Random isotopes in a harmonic square lattice with diagonals: the zero-point energy

Atoms of mass 1 on the infinite square lattice with diagonals (both diagonals of every square are bonds) have one displacement x each. A site has 4 side bonds and 4 diagonal bonds. A bond costs ½K(x_i − x_j)², with K = 4 (side) and 1 (diagonal). Independently, with probability 1/2, each atom has its mass multiplied by 1/4.
Bound the quantum ground-state energy per atom, e, with ħ = 1.

Bounds and ranges, including those in percent, are rounded outwards (lower ends down, upper ends up). Gaps and other percentages come from the printed bounds.

Let ξ = 1 or 4 be the factor on an atom's inverse mass, so that ξ_k = ⟨ξᵏ⟩ = 5/2, 17/2, 65/2, 257/2. With D the force-constant matrix in mass-weighted coordinates, e = ½ tr √D per atom. This is 2.1642 to 2.1644 if every ξ = 1, and 4.3285 to 4.3287 if every ξ = 4. It is jointly concave in the ξ's and, as a trace norm, jointly convex in their square roots. By Jensen's inequality, the uniform crystal with ξ = 5/2 gives e ≤ 3.423, and that with ξ = 9/4 = ⟨√ξ⟩² gives e ≥ 3.246. The latter is also the energy of two pure domains, up to rounding.

At most μ₀ = 1 mode per atom can have ω > 0. The moments μ_k = tr Dᵏ per atom are sums over closed walks on the atoms. Staying has the weight 20/m, and stepping along a bond −K/m. Using one atom j times brings a factor ξ_j:
μ₁ = 20ξ₁ = 50
μ₂ = 400ξ₂ + 68ξ₁² = 3825
μ₃ = 8000ξ₃ + 4080ξ₁ξ₂ − 384ξ₁³ = 340700
μ₄ = 160000ξ₄ + 108800ξ₁ξ₃ + 55428ξ₂² − 23528ξ₁²ξ₂ + 3336ξ₁⁴ = 64570121/2

Now 2e sums ω over the modes, and μ_k sums ω²ᵏ. By Hölder's inequality, e ≤ ½√(μ₀μ₁) ≤ 3.5356 and e ≥ ½√(μ₁³/μ₂) ≥ 2.8583. Polynomials that are nonnegative for ω ≥ 0 and have no odd power beyond ω, summed over the modes, do better:
(ω − 4)²(ω − 10)²(ω² + 28ω + 236) = ω⁶ − 272ω⁴ + 35376ω² − 219520ω + 377600 ≥ 0, so 439040e ≤ 377600μ₀ + 35376μ₁ − 272μ₂ + μ₃, or e ≤ 3.2952.
ω(ω − 6)²(ω − 10)²(79ω³ + 2528ω² + 28804ω + 122880) = 79ω⁸ − 22388ω⁶ + 2328784ω⁴ − 132235200ω² + 442368000ω ≥ 0, so 884736000e ≥ 132235200μ₁ − 2328784μ₂ + 22388μ₃ − 79μ₄, or e ≥ 3.1435.

Such polynomials with n double roots need the moments up to μ_2n, and the best roots are Gauss nodes. The moments are exact, from an expansion in the fluctuations of ξ with the listed number of terms.
n | μ_2n/μ_(2n−1) | terms | e ≥ | e ≤ | gap/upper bound | seconds from n − 1 to n
2 | 94.8 | 744 | 3.147 | 3.291 | 4.4% | 0.006
3 | 100 | 6832 | 3.217 | 3.269 | 1.6% | 0.02
4 | 103 | 56628 | 3.2339 | 3.2610 | 0.83% | 0.1
5 | 106 | 445262 | 3.2426 | 3.2575 | 0.46% | 1
6 | 108 | 3408562 | 3.2473 | 3.2563 | 0.28% | 13
In all, 3.2473 ≤ e ≤ 3.2563.

The random mixture lies 0.02% to 0.31% above two pure domains, so zero-point motion strictly favours demixing. At other probabilities, with n = 5 or the domains for the lower bound:
probability | μ₁ | μ₂ | e ≥ | e ≤ | excess over domains
0.1 | 26 | 1114.92 | 2.3806 (domains) | 2.3869 | at most 0.27%
0.25 | 35 | 2108.25 | 2.7052 (domains) | 2.7147 | at most 0.35%
0.75 | 65 | 5618.25 | 3.7874 (domains) | 3.7965 | at most 0.24%
0.9 | 74 | 6730.92 | 4.1120 (domains) | 4.1175 | at most 0.14%